Two bosons in a one-dimensional trap with a point barrier

Two identical bosons A of mass 1 move on a continuous line, each in a harmonic trap with ħ = ω = 1, at whose centre sits a fixed point barrier B. Pairs repel by gδ(x − x′), with g(AA) = 3 and g(AB) = 5. E is the third level of odd parity.

Bounds are rounded outwards (lower ones down, upper ones up). Gaps come from the printed numbers.

In mass-scaled coordinates this is a plane oscillator, where a pair of reduced mass μ makes a δ line of strength γ = g√μ: 3√(1/2) = 2.1213 for AA and 5√1 = 5.0000 for AB. Each ordering fills a wedge of angle φ, with cos²φ = (1/2) × 1/1² = 1/2 (45.00°) for AAB and φ = 90° for ABA. Free levels are 2, 4, 4, 6, 6, 6, 8, 8, …, and hard cores on all three pairs give 3 + 180°/45.00° in AAB, so 4 ≤ E ≤ 7.

In the free states with (3, 0) and (1, 2) quanta along and across AA, √π V = 2.1213 × [[1, 0], [0, 1/2]] + 2 × 5.0000 × [[5/16, 0.1083], [0.1083, 7/16]] ≈ [[5.246, 1.083], [1.083, 5.436]], with eigenvalues 4.254 and 6.428, so first order estimates 4 + 6.428/√π = 7.627, beyond even the hard-core value.

Weinstein weakens each line by letting it act on only n Hermite modes. With G their free resolvent, each negative eigenvalue of 1/γ + G(ε) is a level lifted above ε. Take ε = 4.9 and the mode x exp(−x²/2), which leaves 3.4 for the motion across. On one line G = Γ(−1.45)/2Γ(−0.95) = −0.0604. Between lines whose directions differ by θ, √π G = Σⱼ C(2j, j) 4⁻ʲ cos²ʲ⁻¹θ (cos²θ − 2j sin²θ)/(2j + 2 − ε):
AA and AB, θ = 45.00°: √(1/2) × [−1/2.9 + (1/4)/0.9 − (9/32)/1.1 − (25/128)/3.1 − (245/2048)/5.1 + …], so the whole series gives G = −0.1703
AB and the other AB, θ = 180° − 90.00°: G = 0 at a right angle.
On AA and the normalized sum of the AB modes (whose coupling to AA gains √2), 1/γ + G = [[0.4714 − 0.0604, −0.2408], [−0.2408, 0.2000 − 0.0604 + 0]], with eigenvalues −0.0011 and 0.552. Of three free levels under 4.9, two can stay, so E ≥ 4.9. At 4.95, [[0.442, −0.253], [−0.253, 0.170]] lifts zero of three, too few.

Rayleigh–Ritz with polynomials in each wedge's polar coordinates gives upper bounds. Gaps are relative to the shift from 4, about 1.67.
n | trial functions | lower | upper | gap | time
1 | hard cores | 4.90 | 7.00 | 126% | 70 ms
2 | hard cores | 5.34 | 7.00 | 99% | 80 ms
4 | 40 | 5.6651 | 5.6741 | 0.54% | 0.099 s
8 | 84 | 5.67004 | 5.67045 | 0.025% | 0.14 s
16 | 180 | 5.670399 | 5.670448 | 0.0029% | 0.29 s
32 | 288 | 5.6704402 | 5.6704472 | 0.00042% | 0.72 s
So 5.6704402 ≤ E ≤ 5.6704472. Eight modes give 4.796 without AA (whose trial ⟨V⟩ is 0.500) and 4.599 without AB (whose trial ⟨V⟩ is 0.291).

The same methods enclose the other low levels of this symmetry.
level | free | bounds (lower at n = 8) | all cores hard
lowest | 2 | [3.785950, 3.786035] | 1 + 180°/45.00° ≈ 5.000 in AAB
second | 4 | [4.791966, 4.791968] | 1 + 360°/90.00° ≈ 5.000 in ABA
fourth | 6 | [6.760283, 6.760286] | 3 + 360°/90.00° ≈ 7.000 in ABA
fifth | 6 | [7.481538, 7.481570] | 5 + 180°/45.00° ≈ 9.000 in AAB
sixth | 6 | [7.5800, 7.5813] | 1 + 360°/45.00° ≈ 9.000 in AAB

Scaling all couplings:
g(AA), g(AB) | lower at n = 16 | upper
0.3, 0.5 | 4.3206924 | 4.3206936
1.5, 2.5 | 5.131969 | 5.132001
6, 10 | 6.179709 | 6.179742
30, 50 | 6.8114558 | 6.8114579